4-state clock chain, with J₁ and J₂

An infinite chain has angles φ that are multiples of 90°. The energy is the sum over i of w = J₁·cos(φᵢ − φᵢ₋₁) + J₂·cos(φᵢ − φᵢ₋₂). Bound the least energy per site, E₀, over all sequences, for (J₁, J₂) = (5, 1), (2, 1) and (5, 2).

Only the turns φᵢ − φᵢ₋₁ matter. Write each as a digit, in units of 90°. A sequence is a walk v → v′ on 4 states, the last symbol, and w(x) is the cost of appending x. For any function u, u(v′) − u(v) telescopes, so E₀ ≥ min [w + u(v′) − u(v)] over all steps. Any cycle's mean cost is an upper bound, and the best u reaches the minimum mean cycle.

For (5, 1), no step is cheaper than appending 2 to 0, so E₀ ≥ −5 − 1 = −6. Let fₖ(v) = min [w + fₖ₋₁(v′)], with f₀ = 0, be the least cost of k steps from v.

v | w(0) | w(1) | w(2) | w(3) | f₁ | f₂ | f₃ | f₄
0 | 6 | 0 | −6 | 0 | −6 | −10 | −14 | −18
1 | 5 | −1 | −5 | 1 | −5 | −9 | −13 | −17
2 | 4 | 0 | −4 | 0 | −4 | −8 | −12 | −16
3 | 5 | 1 | −5 | −1 | −5 | −9 | −13 | −17

Cutting the walk into free pieces of k steps gives E₀ ≥ min fₖ/k = −6, −5, −14/3, −9/2. Karp's algorithm finds the cycle (2), which gives E₀ ≤ −4, leaving gaps of 20%, 10%, 6.7%, 5.0%. Gaps are relative to the full range of the energy per site, from the minimum to the maximum mean cycle, 10. Take u = min [fₖ + 4k] over k = 0 to 4. Then no excess Δ = w + u(v′) − u(v) + 4 is negative:

v | u | Δ(0) | Δ(1) | Δ(2) | Δ(3)
0 | −2 | 10 | 5 | 0 | 5
1 | −1 | 8 | 3 | 0 | 5
2 | 0 | 6 | 3 | 0 | 3
3 | −1 | 8 | 5 | 0 | 3

Δ vanishes along 2 → 2, which repeats (2), so E₀ = J₂ − J₁ = −4. No other cycle ties. A cheapest fault, …(2) 12 (2)…, pays 3 on 2 → 1. Now vary J₁ alone. As E₀ is concave, certificates at the crossings and limits (not shown) prove the whole table.

a ground state | E₀ | range
(0) | 1 + J₁ | J₁ ≤ −2
(1) | −1 | −2 ≤ J₁ ≤ 2
(2) | 1 − J₁ | J₁ ≥ 2

For (2, 1), no step is cheaper than appending 2 to 0, so E₀ ≥ −2 − 1 = −3.

v | w(0) | w(1) | w(2) | w(3) | f₁ | f₂ | f₃ | f₄
0 | 3 | 0 | −3 | 0 | −3 | −4 | −5 | −6
1 | 2 | −1 | −2 | 1 | −2 | −3 | −4 | −5
2 | 1 | 0 | −1 | 0 | −1 | −2 | −3 | −4
3 | 2 | 1 | −2 | −1 | −2 | −3 | −4 | −5

So E₀ ≥ min fₖ/k = −3, −2, −5/3, −3/2. Karp's algorithm finds the cycle (1), which gives E₀ ≤ −1, leaving gaps of 50%, 25%, 17%, 13%. Gaps are relative to the full range, 4. Take u = min [fₖ + k] over k = 0 to 4. Then no excess Δ = w + u(v′) − u(v) + 1 is negative:

v | u | Δ(0) | Δ(1) | Δ(2) | Δ(3)
0 | −2 | 4 | 2 | 0 | 2
1 | −1 | 2 | 0 | 0 | 2
2 | 0 | 0 | 0 | 0 | 0
3 | −1 | 2 | 2 | 0 | 0

Δ vanishes along 1 → 1, which repeats (1), so E₀ = −J₂ = −1. Other cycles, such as (2), (3), (02) and (12), have no excess either. In all, 9 steps on 4 states lie on such cycles. The largest eigenvalue of their adjacency matrix is the root 2.6180 of x² − 3x + 1, whose logarithm, 0.962, is the residual entropy per site. Now vary J₁ alone.

a ground state | E₀ | range
(0) | 1 + J₁ | J₁ ≤ −2
(1) | −1 | −2 ≤ J₁ ≤ 2
(2) | 1 − J₁ | J₁ ≥ 2

For (5, 2), no step is cheaper than appending 2 to 0, so E₀ ≥ −5 − 2 = −7.

v | w(0) | w(1) | w(2) | w(3) | f₁ | f₂ | f₃ | f₄
0 | 7 | 0 | −7 | 0 | −7 | −10 | −13 | −16
1 | 5 | −2 | −5 | 2 | −5 | −8 | −11 | −14
2 | 3 | 0 | −3 | 0 | −3 | −6 | −9 | −12
3 | 5 | 2 | −5 | −2 | −5 | −8 | −11 | −14

So E₀ ≥ min fₖ/k = −7, −5, −13/3, −4. Karp's algorithm finds the cycle (2), which gives E₀ ≤ −3, leaving gaps of 40%, 20%, 13%, 10%. Gaps are relative to the full range, 10. Take u = min [fₖ + 3k] over k = 0 to 4. Then no excess Δ = w + u(v′) − u(v) + 3 is negative:

v | u | Δ(0) | Δ(1) | Δ(2) | Δ(3)
0 | −4 | 10 | 5 | 0 | 5
1 | −2 | 6 | 1 | 0 | 5
2 | 0 | 2 | 1 | 0 | 1
3 | −2 | 6 | 5 | 0 | 1

Δ vanishes along 2 → 2, which repeats (2), so E₀ = J₂ − J₁ = −3. No other cycle ties. A cheapest fault, …(2) 12 (2)…, pays 1 on 2 → 1. Now vary J₁ alone.

a ground state | E₀ | range
(0) | 2 + J₁ | J₁ ≤ −4
(1) | −2 | −4 ≤ J₁ ≤ 4
(2) | 2 − J₁ | J₁ ≥ 4